A correlation in the three-state Potts antiferromagnet on the checkerboard lattice

The infinite checkerboard lattice has sites A and B in each cell (x,y). The bonds are A–A(1,0), A–B, A–B(1,0), A–B(0,−1), A–B(1,−1), B–B(0,1) and their translates, where a bare letter means cell 0. Each site has one of the colours a, b, c, and δᵢⱼ is 1 for equal colours and 0 otherwise. The Boltzmann weight has a factor (2/3)^δᵢⱼ for each bond. Bound ⟨δᵢⱼ⟩ on sites A and B(1,0), averaged over the lattice's symmetries, in any periodic Gibbs state.

Bounds are rounded outwards (lower ones down, upper ones up), and the gaps between them come from the printed numbers.

Averaging over lattice symmetries and permuting the colours keeps a state Gibbs. In a Gibbs state any finite set of free sites has Boltzmann probabilities given its boundary (the Dobrushin–Lanford–Ruelle equations), but the boundary's distribution is unknown. So any quantity's average lies between its least and greatest conditional mean, and terms that average to zero by symmetry may be added to it first. The tables give these conditional means, with one boundary state for each distinct row of means, and in each ⟨X⟩ is the wanted average.

Let site 0 = A be free, with the boundary 1 = A(1,0), 2 = A(−1,0), 3 = B, 4 = B(1,0), 5 = B(0,−1), 6 = B(1,−1). Take X = (δ₀₃ + δ₀₄ + δ₀₅ + δ₀₆)/4, Y = (δ₀₁ + δ₀₂)/2 and V = (δ₃₅ + δ₄₆)/2. By symmetry ⟨Y⟩ = ⟨V⟩.
boundary | odds a:b:c | X | Y | V | X − (1/8)(Y − V)
aaaaaa | 64:729:729 | 32/761 | 32/761 | 1 | 985/6088
aaaaab | 32:162:243 | 129/874 | 32/437 | 1/2 | 0.201
aaaabb | 16:36:81 | 26/133 | 16/133 | 0 | 0.180
aaaabc | 8:27:27 | 35/124 | 4/31 | 0 | 0.266
aaabab | 16:36:81 | 26/133 | 16/133 | 1 | 0.305
aaabac | 8:27:27 | 35/124 | 4/31 | 1/2 | 0.329
aaabbb | 8:8:27 | 8/43 | 8/43 | 1/2 | 0.225
aaabbc | 4:6:9 | 25/76 | 4/19 | 0 | 0.303
aaabcb | 4:6:9 | 25/76 | 4/19 | 1/2 | 0.365
aabbbb | 36:16:81 | 16/133 | 36/133 | 1 | 0.211
aabbbc | 6:4:9 | 21/76 | 6/19 | 1/2 | 0.299
aabbcc | 1:1:1 | 1/3 | 1/3 | 0 | 0.292
aabcbc | 1:1:1 | 1/3 | 1/3 | 1 | 0.417
abaaaa | 32:162:243 | 32/437 | 97/437 | 1 | 0.170
abaaab | 16:36:81 | 3/19 | 26/133 | 1/2 | 0.196
abaaac | 8:27:27 | 51/248 | 35/124 | 1/2 | 0.233
abaabb | 8:8:27 | 8/43 | 8/43 | 0 | 0.163
abaabc | 4:6:9 | 23/76 | 5/19 | 0 | 0.270
abaacc | 4:9:6 | 5/19 | 13/38 | 0 | 0.220
ababab | 8:8:27 | 8/43 | 8/43 | 1 | 0.288
ababac | 4:6:9 | 23/76 | 5/19 | 1/2 | 0.332
abacac | 4:9:6 | 5/19 | 13/38 | 1 | 0.345
abacbc | 1:1:1 | 1/3 | 1/3 | 1/2 | 0.354
abaccc | 6:9:4 | 9/38 | 15/38 | 1/2 | 0.250
abcccc | 27:27:8 | 4/31 | 27/62 | 1 | 0.200
X − (1/8)(Y − V) is least at aaaaaa, so ⟨X⟩ ≥ 985/6088. X is greatest at aabbcc, aabcbc and abacbc, so ⟨X⟩ ≤ 1/3.

Using every such identity gives a linear program for the boundary states' probabilities. Each row below adds one set of free sites, which replaces any that it contains. Gaps are relative to |⟨δᵢⱼ⟩ − 1/3|, the distance from random states, which is 0.0663 at the last row's midpoint.
region added | unknowns | ⟨δᵢⱼ⟩ ≥ | ⟨δᵢⱼ⟩ ≤ | gap | time
each single site | 44 | 0.210 | 0.326 | 175% | 0.01 s
B(0,−1), A | 574 | 0.257 | 0.276 | 29% | 0.4 s
A, A(1,0) | 888 | 0.259 | 0.275 | 24% | 1 s

In row 2, the range is [0.190, 0.348] from one region and its own symmetries alone, the same with identities between single sites and [0.249, 0.283] with those between pairs. With the weight (2/3)^(δᵢⱼ) changed to w^(δᵢⱼ), row 2 gives [0.190, 0.229] at w = 1/3, [0.222, 0.252] at w = 1/2, [0.287, 0.296] at w = 4/5 and [0.304, 0.309] at w = 7/8.